Three charges in a plane, antisymmetric: a lower bound from the local energy, built term by term

Particles 1, 2 and 3 move in the xy plane with masses 1, 1 and 0.5 and charges −1, −1 and 2, and their centre of mass is at rest. The distances of 1 and 2 from 3 are a and b, and from each other u. Throughout, ∇² stands for Σ∇ᵢ²/mᵢ and ∇f·∇g for Σ∇ᵢf·∇ᵢg/mᵢ, summed over the moving particles. E is the lowest level with orbital angular momentum 0 whose spatial wave function is antisymmetric in 1 and 2 and even under y → −y. In units with ħ = 1, in which the Coulomb energy of unit charges at unit distance is 1,
  H = −∇²/2 + V, with V = −2/a − 2/b + 1/u.
A large variational calculation gives E ≈ −2.78098 (computed), and the continuum for this symmetry starts at −8/3. The task is to prove a lower bound without a basis set.

Use Hylleraas's coordinates s = a + b, t = a − b and u. Let p = ab, and let c = (a² + b² − u²)/(2ab) be the cosine of the angle at 3. So V = 1/u − 2s/p, and the configurations are |t| ≤ u ≤ s. The lowest state is unique and has no nodes beyond those that its symmetry forces, so it is χ times a function of s, t and u that is even in t, where χ = st. As ∇²χ = 0, ∇²(χf) = χΔf, where Δf = ∇²f + 2∇χ·∇f/χ. Then
  |∇s|² = 6 + 4c, |∇t|² = 6 − 4c, |∇u|² = 2, ∇s·∇t = 0, ∇s·∇u = s(1 − c)/u, ∇t·∇u = t(1 + c)/u, Δs = 12/s + 3s/p + 8c/s, Δt = 12/t − 3t/p − 8c/t, Δu = 6/u.

The local energy of φ = χ exp(−S) is
  W = Hφ/φ = V + ΔS/2 − |∇S|²/2.
For any state ψ of this form, integration by parts gives ⟨ψ|H − W|ψ⟩ = ∫|∇ψ − ψ∇φ/φ|²/2 ≥ 0, so E ≥ inf W (Barta's inequality). Here S must be finite inside the region. It may have cusps, but no kink across a surface, which would add a delta function to W. W is concave in the coefficients of S, so optimizing them is a convex problem with one constraint for each configuration, and only a few constraints are active. Adding a multiple of f to S changes W at the rate Δf/2 − ∇S·∇f. It can raise the best bound by at most its coefficient times the sum of these rates, weighted by the active constraints' Lagrange multipliers. Limits are for ε → 0⁺. Where W diverges, the constraint is that its leading coefficient is not negative, and the rates are those of that coefficient. The rates use the printed coefficients. Multipliers and optimized values are only computed. The multipliers add up to 1, apart from those where W diverges, and negligible ones are left out. “Proved” means that W ≥ the bound, with its denominators cleared, was verified rigorously for all configurations by Bernstein subdivision. Proved bounds are rounded down, and the gaps and their percentages come from the bounds and E as printed.

Start with S = αs + βu, for which
  W = 6α/s + (3β + 1)/u − 3α² − β² − αβs(1 − c)/u + (3α − 4)s/(2p) + 4αc/s − 2α²c.
With β = 0 and α = 1.34, E ≥ −9 is proved, which leaves a gap of 6.2 to the computed E.
At the optimum, the active constraints are:
  (1) s = 2/ε, t = 1/ε, u = 1/ε (both far away, in line on the same side of 3): W → −5α² − β², multiplier 1
  (2) s = 2 + ε, t = 2, u = 2 (particle 2 at 3, in line on the same side of 3): εW → 3α − 4, multiplier 4.4

Each new term comes from a scan of simple ones, with constants sized from the variational wave function. Every candidate in turn is added, with all the coefficients roughly optimized, and one is picked by how much of the gap it closes, with a penalty for a long Δf. The other candidates shown are sampled afterwards, favouring those that gain, but leaving out any that beat it or nearly tie. Pairs of the candidates shown are tried too, though some may be skipped. A pair is kept only if it looks clearly better than those tried that include the term picked and have no tiny coefficient. The search also tries dropping a term that it added earlier, or changing any constant in it. These tries are reported only when they are adopted.

Round 1. About 80 candidates are tried for a term γf, including these:
  f = t²u/s², Δf = 2t²(3 + 4c)/(s²u) + 12u(3 − 2c)/s² + 4t²u(3 + 2c)/s⁴ − 12t²u/(s²p).
  f = a²/(10 + a) + b²/(10 + b).
  f = st²/(s² + t²), Δf = 4(3s² − t²)(s⁶ − 8s⁴t² + 4s⁴u² − 8s²t⁴ + t⁶ + 4t⁴u²)/(s(s² + t²)³(s² − t²)).
  f = u³/s², Δf = 6u(3 + 2c)/s² + 4u³(3 + 2c)/s⁴ − 6u³/(s²p).
With all the coefficients optimized again:
  f | rates at (1), (2) | weighted sum | best γ | bound
  t²u/s² | 3.4, −12 | −49 | −0.10 | −6.7
  a²/(10 + a) + b²/(10 + b) | −13, 0 | −13 | −1.4 | −3.5
  st²/(s² + t²) | 1.6, −1.5 | −5 | −0.14 | −8.3
  u³/s² | 3.4, −6 | −23 | no gain (meaning under about 1% of what is left to gain)
Keep a²/(10 + a) + b²/(10 + b), so that S = αs + βu + γ(a²/(10 + a) + b²/(10 + b)).
With γ = −1.4, β = 0.2 and α = 1.38, E ≥ −3.49 is proved, which leaves a gap of 0.71.
At the optimum, the active constraints are:
  (1) s = 5.98, t = 5.41, u = 5.41 (in line on the same side of 3): multiplier 0.66
  (2) s = 88.73, t = 88.2, u = 88.73 (in line on opposite sides of 3): multiplier 0.34

Round 2. About 80 candidates are tried for a term δf, including these:
  f = t²u/s².
  f = t²/(20 + s)³, Δf = 12(3 − 2c)/(20 + s)³ − 6t²/(p(20 + s)³) − 12t²(3 + 2c)/(s(20 + s)⁴) − 9st²/(p(20 + s)⁴) + 24t²(3 + 2c)/(20 + s)⁵.
  f = t²/(2 + u), Δf = 12(3 − 2c)/(2 + u) − 6t²/(p(2 + u)) − 2t²(5 + 2c)/(u(2 + u)²) + 4t²/(2 + u)³.
  f = t²/(50 + t²), Δf = 12(3 − 2c)/(50 + t²) − 6t²/(p(50 + t²)) + 28t²(2c − 3)/(50 + t²)² + 6t⁴/(p(50 + t²)²) + 16t⁴(3 − 2c)/(50 + t²)³.
  f = ln(20 + t²), Δf = 12(3 − 2c)/(20 + t²) − 6t²/(p(20 + t²)) + 8t²(2c − 3)/(20 + t²)².
  f = t²/(5 + u), Δf = 12(3 − 2c)/(5 + u) − 6t²/(p(5 + u)) − 2t²(5 + 2c)/(u(5 + u)²) + 4t²/(5 + u)³.
With all the coefficients optimized again:
  f | rates at (1), (2) | weighted sum | best δ | bound
  t²u/s² | 1.4, −7.3 | −1.6 | −0.071 | −3.39
  t²/(20 + s)³ | −0.0020, −0.00051 | −0.0015 | −180 | −3.37
  t²/(2 + u) | −6.7, 3.7 | −3.2 | −0.058 | −3.34
  t²/(50 + t²) | −0.38, 0.00013 | −0.25 | −1.7 | −3.22
  ln(20 + t²) | −0.95, 0.022 | −0.62 | −0.69 | −3.20
  t²/(5 + u) | −4.6, 3.6 | −1.8 | −0.053 | −3.40
Keep ln(20 + t²), so that S = αs + βu + γ(a²/(10 + a) + b²/(10 + b)) + δ ln(20 + t²).
With δ = −0.7, γ = −1.3, β = 0.1 and α = 1.347, E ≥ −3.22 is proved, which leaves a gap of 0.44.
At the optimum, the active constraints are:
  (1) s = 5.81, t = 4.65, u = 4.86 (48° apart as seen from 3): multiplier 0.66
  (2) s = 1/ε + 0.29, t = 1/ε, u = 1/ε + 0.26 (particle 1 far away, 142° apart as seen from 3): multiplier 0.29
  (3) s = 3, t = 1, u = 3 (in line on opposite sides of 3): multiplier 0.04
  (4) s = 1/ε + 0.3, t = 1/ε, u = 1/ε + 0.034 (particle 1 far away, 39° apart as seen from 3): multiplier 0.01

Round 3. About 80 candidates are tried for a term ηf, including these:
  f = t²u/(20 + s)², Δf = 2t²(5 + 2c)/(u(20 + s)²) + 12u(3 − 2c)/(20 + s)² − 6t²u/(p(20 + s)²) + 4st²(c − 1)/(u(20 + s)³) − 8t²u(3 + 2c)/(s(20 + s)³) − 6st²u/(p(20 + s)³) + 12t²u(3 + 2c)/(20 + s)⁴.
  f = ln(100 + t²), Δf = 12(3 − 2c)/(100 + t²) − 6t²/(p(100 + t²)) + 8t²(2c − 3)/(100 + t²)².
  f = ln(20 + s²), Δf = 12(3 + 2c)/(20 + s²) + 6s²/(p(20 + s²)) − 8s²(3 + 2c)/(20 + s²)².
  f = 1/(50 + s + u), Δf = −4(3 + 2c)/(s(50 + s + u)²) − 6/(u(50 + s + u)²) − 3s/(p(50 + s + u)²) + 8(2 + c)/(50 + s + u)³ + 4s(1 − c)/(u(50 + s + u)³).
  f = u³/(10 + s)², Δf = 30u/(10 + s)² + 12su(c − 1)/(10 + s)³ − 8u³(3 + 2c)/(s(10 + s)³) − 6su³/(p(10 + s)³) + 12u³(3 + 2c)/(10 + s)⁴.
  f = u/(3 + s), Δf = 6/(u(3 + s)) + 2s(c − 1)/(u(3 + s)²) − 4u(3 + 2c)/(s(3 + s)²) − 3su/(p(3 + s)²) + 4u(3 + 2c)/(3 + s)³.
  f = ln(0.3 + s − u), Δf = 4(3 + 2c)/(s(0.3 + s − u)) − 6/(u(0.3 + s − u)) + 3s/(p(0.3 + s − u)) − 4(2 + c)/(0.3 + s − u)² + 2s(1 − c)/(u(0.3 + s − u)²).
With all the coefficients optimized again:
  f | rates at (1), (2), (3), (4) | weighted sum | best η | bound
  t²u/(20 + s)² | 0.11, −27, 0.18, −24 | −8.0 | −0.029 | −3.17
  ln(100 + t²) | −0.000066, 0, 0.31, 0 | 0.012 | no gain
  ln(20 + s²) | −0.81, 0, 0.16, 0 | −0.53 | −0.44 | −3.12
  1/(50 + s + u) | 0.00080, 0, 0.00025, 0 | 0.00054 | 69 | −3.18
  u³/(10 + s)² | 0.58, −20, −0.16, −5.3 | −5.5 | −0.023 | −3.16
  u/(3 + s) | 0.37, 0, −0.29, 0 | 0.23 | 0.90 | −3.13
  ln(0.3 + s − u) | −6.6, 23, 6.4, −11 | 2.5 | no gain
Keep ln(20 + s²), so that S = αs + βu + γ(a²/(10 + a) + b²/(10 + b)) + δ ln(20 + t²) + η ln(20 + s²).
With η = −0.4, δ = −0.6, γ = −1.35, β = 0.07 and α = 1.41, E ≥ −3.13 is proved, which leaves a gap of 0.35.
At the optimum, the active constraints are:
  (1) s = 25.28, t = 24.6, u = 25.28 (in line on opposite sides of 3): multiplier 0.45
  (2) s = 1/ε + 0.64, t = 1/ε, u = 1/ε (particle 1 far away, in line on the same side of 3): multiplier 0.4
  (3) s = 6.4, t = 5.6, u = 5.6 (in line on the same side of 3): multiplier 0.15
Constraint (2) lies on s = 1/ε + ℓ, t = 1/ε, u = 1/ε for some ℓ, where
  W → (3α − 4)/ℓ + 6γ/(10 + 0.5ℓ) − 15γℓ/(4(10 + 0.5ℓ)²) + 3γℓ²/(4(10 + 0.5ℓ)³) − (β + γ/2 − γℓ/(2(10 + 0.5ℓ)) + γℓ²/(8(10 + 0.5ℓ)²))² − 5(α + γ/2 + γℓ/(2(10 + 0.5ℓ)) − γℓ²/(8(10 + 0.5ℓ)²))².

Round 4. About 80 candidates are tried for a term ζf, including these:
  f = u²/s, Δf = 4(3 + c)/s − 3u²/(sp).
  f = 1/(20 + s + u), Δf = −4(3 + 2c)/(s(20 + s + u)²) − 6/(u(20 + s + u)²) − 3s/(p(20 + s + u)²) + 8(2 + c)/(20 + s + u)³ + 4s(1 − c)/(u(20 + s + u)³).
  f = u²/(20 + s), Δf = 16/(20 + s) + 4s(c − 1)/(20 + s)² − 4u²(3 + 2c)/(s(20 + s)²) − 3su²/(p(20 + s)²) + 4u²(3 + 2c)/(20 + s)³.
  f = a²/(3 + a) + b²/(3 + b).
  f = t²/(5 + u).
With all the coefficients optimized again:
  f | rates at (1), (2), (3) | weighted sum | best ζ | bound
  u²/s | −5.9, 4.5, 6.3 | 0.09 | 0.10 | −3.12
  1/(20 + s + u) | −0.00028, 0, 0.0020 | 0.00017 | 32 | −3.11
  u²/(20 + s) | −2.5, 4.5, 0.82 | 0.80 | 0.070 | −3.07
  a²/(3 + a) + b²/(3 + b) | 3.4, −2.0, −1.8 | 0.46 | 0.42 | −2.93
  t²/(5 + u) | 5.0, −8.2, −2.8 | −1.5 | −0.063 | −3.06
Keep a²/(3 + a) + b²/(3 + b), so that S = αs + βu + γ(a²/(10 + a) + b²/(10 + b)) + δ ln(20 + t²) + η ln(20 + s²) + ζ(a²/(3 + a) + b²/(3 + b)).
With ζ = 0.42, η = −0.8, δ = −0.67, γ = −1.73, β = 0.04 and α = 1.363, E ≥ −2.936 is proved, which leaves a gap of 0.16.
At the optimum, the active constraints are:
  (1) s = 5.7, t = 4.8, u = 4.8 (in line on the same side of 3): multiplier 0.3
  (2) s = 3.9, t = 0, u = 3.4 (121° apart as seen from 3): multiplier 0.29
  (3) s = 25.7, t = 25, u = 25.7 (in line on opposite sides of 3): multiplier 0.25
  (4) s = 1/ε + 0.8, t = 1/ε, u = 1/ε (particle 1 far away, in line on the same side of 3): multiplier 0.16
  (5) s = 4 + ε, t = 4, u = 4 (particle 2 at 3, in line on the same side of 3): εW → 3α − 2δ/3 + 2η/3 − 4, multiplier 0.39

Round 5. About 55 candidates are tried for a term κf, including these:
  f = t²u/(3 + s)², Δf = 2t²(5 + 2c)/(u(3 + s)²) + 12u(3 − 2c)/(3 + s)² − 6t²u/(p(3 + s)²) + 4st²(c − 1)/(u(3 + s)³) − 8t²u(3 + 2c)/(s(3 + s)³) − 6st²u/(p(3 + s)³) + 12t²u(3 + 2c)/(3 + s)⁴.
  f = t²/(5 + s + u), Δf = 12(3 − 2c)/(5 + s + u) − 6t²/(p(5 + s + u)) − 4t²(3 + 2c)/(s(5 + s + u)²) − 2t²(5 + 2c)/(u(5 + s + u)²) − 3st²/(p(5 + s + u)²) + 4st²(1 − c)/(u(5 + s + u)³) + 8t²(2 + c)/(5 + s + u)³.
  f = t²/(s + u), Δf = 12(3 − 2c)/(s + u) − 6t²/(p(s + u)) − 4t²(3 + 2c)/(s(s + u)²) − 2t²(5 + 2c)/(u(s + u)²) − 3st²/(p(s + u)²) + 4st²(1 − c)/(u(s + u)³) + 8t²(2 + c)/(s + u)³.
  f = ln(200 + s²), Δf = 12(3 + 2c)/(200 + s²) + 6s²/(p(200 + s²)) − 8s²(3 + 2c)/(200 + s²)².
  f = ln(3 + s), Δf = 4(3 + 2c)/(s(3 + s)) + 3s/(p(3 + s)) − 2(3 + 2c)/(3 + s)².
  f = u², Δf = 16. It makes ε²W → −4κ² at s = 1/ε, t = 0, u = 1/ε, so κ = 0.
With all the coefficients optimized again:
  f | rates at (1), (2), (3), (4), (5) | weighted sum | best κ | bound
  t²u/(3 + s)² | 1.35, 1.73, −0.919, 2.36, −3.08 | −0.15 | no gain
  t²/(5 + s + u) | −0.84, 2.0, 2.0, −2.1, −2.1 | −0.33 | −0.028 | −2.923
  t²/(s + u) | −1.1, 3.3, 2.2, −2.1, −3.8 | −0.64 | −0.076 | −2.901
  ln(200 + s²) | −0.13, −0.027, 0.17, 0, 0.11 | 0.039 | 0.43 | −2.922
  ln(3 + s) | −0.433, −0.213, 0.101, 0, 0.429 | 0.00089 | no gain
Keep t²/(s + u), so that S = αs + βu + γ(a²/(10 + a) + b²/(10 + b)) + δ ln(20 + t²) + η ln(20 + s²) + ζ(a²/(3 + a) + b²/(3 + b)) + κt²/(s + u).
With κ = −0.07, ζ = 0.42, η = −0.6, δ = −0.54, γ = −1.56, β = 0.06 and α = 1.2593, E ≥ −2.906 is proved, which leaves a gap of 0.13.
At the optimum, the active constraints are:
  (1) s = 5.86, t = 4.7, u = 5.11 (70° apart as seen from 3): multiplier 0.78
  (2) s = 3.4, t = 1.7, u = 3.4 (in line on opposite sides of 3): multiplier 0.21
  (3) s = 1/ε + 1, t = 1/ε, u = 1/ε (particle 1 far away, in line on the same side of 3): multiplier 0.01
  (4) s = 4 + ε, t = 4, u = 4 (particle 2 at 3, in line on the same side of 3): εW → 3α − 2δ/3 + 2η/3 − 15κ/4 − 4, multiplier 0.55

Round 6. About 15 candidates are tried for a term νf, including these:
  f = ln(2 + u), Δf = 6/(u(2 + u)) − 2/(2 + u)².
  f = ln(10 + s), Δf = 4(3 + 2c)/(s(10 + s)) + 3s/(p(10 + s)) − 2(3 + 2c)/(10 + s)².
  f = ln(0.3 + s − u).
  f = ln(2 + s − u), Δf = 4(3 + 2c)/(s(2 + s − u)) − 6/(u(2 + s − u)) + 3s/(p(2 + s − u)) − 4(2 + c)/(2 + s − u)² + 2s(1 − c)/(u(2 + s − u)²).
With all the coefficients optimized again:
  f | rates at (1), (2), (3), (4) | weighted sum | best ν | bound
  ln(2 + u) | 0.025, −0.25, 0, 0 | −0.033 | −0.88 | −2.880
  ln(10 + s) | −0.157, 0.0605, 0, 0.214 | 0.0079 | no gain
  ln(0.3 + s − u) | −6.0, 6.9, −7.4, 10 | 2.2 | 0.0026 | −2.896
  ln(2 + s − u) | −1.46, 1.03, −2.33, 1.5 | −0.12 | −0.015 | −2.899
Keep ln(2 + u), so that S = αs + βu + γ(a²/(10 + a) + b²/(10 + b)) + δ ln(20 + t²) + η ln(20 + s²) + ζ(a²/(3 + a) + b²/(3 + b)) + κt²/(s + u) + ν ln(2 + u).
With ν = −0.9, κ = −0.11, ζ = 0.43, η = −0.57, δ = −0.56, γ = −1.43, β = 0.165 and α = 1.1981, E ≥ −2.883 is proved, which leaves a gap of 0.10.

In all, S = 1.1981s + 0.165u − 1.43(a²/(10 + a) + b²/(10 + b)) − 0.56 ln(20 + t²) − 0.57 ln(20 + s²) + 0.43(a²/(3 + a) + b²/(3 + b)) − 0.11t²/(s + u) − 0.9 ln(2 + u)
gives E ≥ −2.883. The gap is 1.6% of the first one, and 89% of the binding energy. Optimized, all the terms give −2.880, and leaving out one that was added earlier would give:
  without a²/(10 + a) + b²/(10 + b): −3.79
  without ln(20 + t²): −3.01
  without ln(20 + s²): −3.04
  without a²/(3 + a) + b²/(3 + b): −3.07
  without t²/(s + u): −2.928